Bottom of the lowest band, from local energies, in a centred rectangular lattice with plane group cm

A particle in the infinite continuum has H = −∇² + V, where

V = 0.6 C₁ − 0.2 C₂
C₁ = cos x cos y
C₂ = cos 2x sin 2y

The coordinates are the phases bᵢ·r of the conventional cell's reciprocal basis, so ∇² = ∂x² + 1.5∂y², with energies in units of ħ²b₁²/2m. Reciprocal vectors G = (h, j) have integer entries with h + j even, and |G|² = h² + 1.5j². Bound the least energy E₀, which is measured from V's mean.

Bounds are rounded outwards (lower ones down, upper ones up). Percentages come from the printed numbers.

Term by term V ≥ −(0.6×1 + 0.2×1) = −0.8, and subdividing the cell proves V ≥ v = −0.698. To improve on E₀ ≥ −0.698, write H = (∇ + ∇S)†·(∇ + ∇S) + ε, with S real and periodic. Here ε = V + ∇²S − |∇S|² is the local energy of exp(−S). The first term is nonnegative and annihilates exp(−S), so min ε ≤ E₀ ≤ max ε (Barta).

Build S from C₁ and C₂. Each symmetrized wave C below has −∇²C = tC, so its coefficient in ∇Cᵢ·∇Cⱼ is that in CᵢCⱼ times (tᵢ + tⱼ − t)/2.

wave | t | size at most
C₁ | 2.5 | 1
C₂ | 10 | 1
C₃ = cos x sin y | 2.5 | 1
C₄ = cos 2x | 4 | 1
C₅ = cos 2y | 6 | 1
C₆ = cos 2x cos 2y | 10 | 1
C₇ = cos 3x sin y | 10.5 | 1
C₈ = cos x sin 3y | 14.5 | 1
C₉ = cos 4x | 16 | 1
C₁₀ = cos 3x sin 3y | 22.5 | 1
C₁₁ = cos 4y | 24 | 1
C₁₂ = cos 4x cos 4y | 40 | 1

C₁² = 1/4 + (1/4) C₄ + (1/4) C₅ + (1/4) C₆, so |∇C₁|² = 5/8 + (1/8) C₄ − (1/8) C₅ − (5/8) C₆
C₁C₂ = (1/4) C₃ + (1/4) C₇ + (1/4) C₈ + (1/4) C₁₀, so ∇C₁·∇C₂ = (5/4) C₃ + (1/4) C₇ − (1/4) C₈ − (5/4) C₁₀
C₂² = 1/4 + (1/4) C₉ − (1/4) C₁₁ − (1/4) C₁₂, so |∇C₂|² = 5/2 + (1/2) C₉ + (1/2) C₁₁ + (5/2) C₁₂

For S = s₁C₁ + s₂C₂, ε has mean −0.625 s₁² − 2.5 s₂², and its terms include C₁ times 0.6 − 2.5 s₁ and C₂ times −0.2 − 10 s₂.

The coefficients 0.24 and −0.02 would make ∇²S cancel V. Taking just that, S = 0.24 C₁ − 0.02 C₂ gives
ε = −0.037 + 0.012 C₃ − 0.0072 C₄ + 0.0072 C₅ + 0.036 C₆ + 0.0024 C₇ − 0.0024 C₈ − 0.0002 C₉ − 0.012 C₁₀ − 0.0002 C₁₁ − 0.001 C₁₂.
The waves add up to at most 0.08060 in size, so E₀ ≥ −0.1176.

Tuned for the true minimum, S = 0.21 C₁ − 0.021 C₂ gives
ε = −0.028665 + 0.075 C₁ + 0.01 C₂ + 0.011025 C₃ − 0.0055125 C₄ + 0.0055125 C₅ + 0.0275625 C₆ + 0.002205 C₇ − 0.002205 C₈ − 0.0002205 C₉ − 0.011025 C₁₀ − 0.0002205 C₁₁ − 0.0011025 C₁₂.
At (0, 3π/2), ε ≈ −0.0953, and subdivision proves −0.1007 ≤ ε ≤ 0.073 everywhere.

Since min ε is concave in S, it can be maximized numerically, and then proved by subdivision. The listed waves join S in order of their terms' sizes in the last ε above. The shortfall is measured from the upper end of −0.03680230 ≤ E₀ ≤ −0.03680229, which Ritz's method and a Schur complement give in 439 fully symmetric functions (the ground state is positive, so it has that symmetry).

waves in S | rounded coefficients of C₁, C₂ | E₀ ≥ | relative shortfall | time
C₁ and C₂ | 0.21, −0.021 | −0.1002 | 172% | 34 ms
+ C₃, C₆ | 0.24, −0.019 | −0.0577 | 57% | 42 ms
+ C₄, C₅, C₁₀ | 0.24, −0.020 | −0.0418 | 14% | 45 ms
+ C₇, C₈, C₉, C₁₁, C₁₂ | 0.24, −0.020 | −0.0393 | 6.8% | 84 ms
+ 12 more from the previous row's ε | 0.24, −0.020 | −0.0391 | 6.2% | 0.2 s
+ 24 more from the previous row's ε | 0.24, −0.020 | −0.0383 | 4.1% | 0.6 s

Second-order perturbation theory gives −0.6²×(1/4)/2.5 − 0.2²×(1/4)/10 ≈ −0.03700, which is provably too low, by about 0.54% of |E₀|.

Scale V by λ, and compare the first row's bound and relative shortfall with those of the Schur complement on the 8 functions of least t, which lowers λV among the rest to a floor proved afresh for each λ. Barta's bounds use the unrounded coefficients.

λ | E₀ at most | floor of λV | rounded coefficients in S | Barta | Schur
1 | −0.03680229 | −0.698 | 0.21, −0.021 | −0.1002 (172%) | −0.03680295 (0.0018%)
4 | −0.54815 | −2.79 | 0.59, −0.079 | −1.013 (85%) | −0.54896 (0.15%)
16 | −5.41 | −11.2 | 1.3, −0.24 | −6.69 (24%) | −5.95 (10%)

The Schur bound is the higher at each of these depths.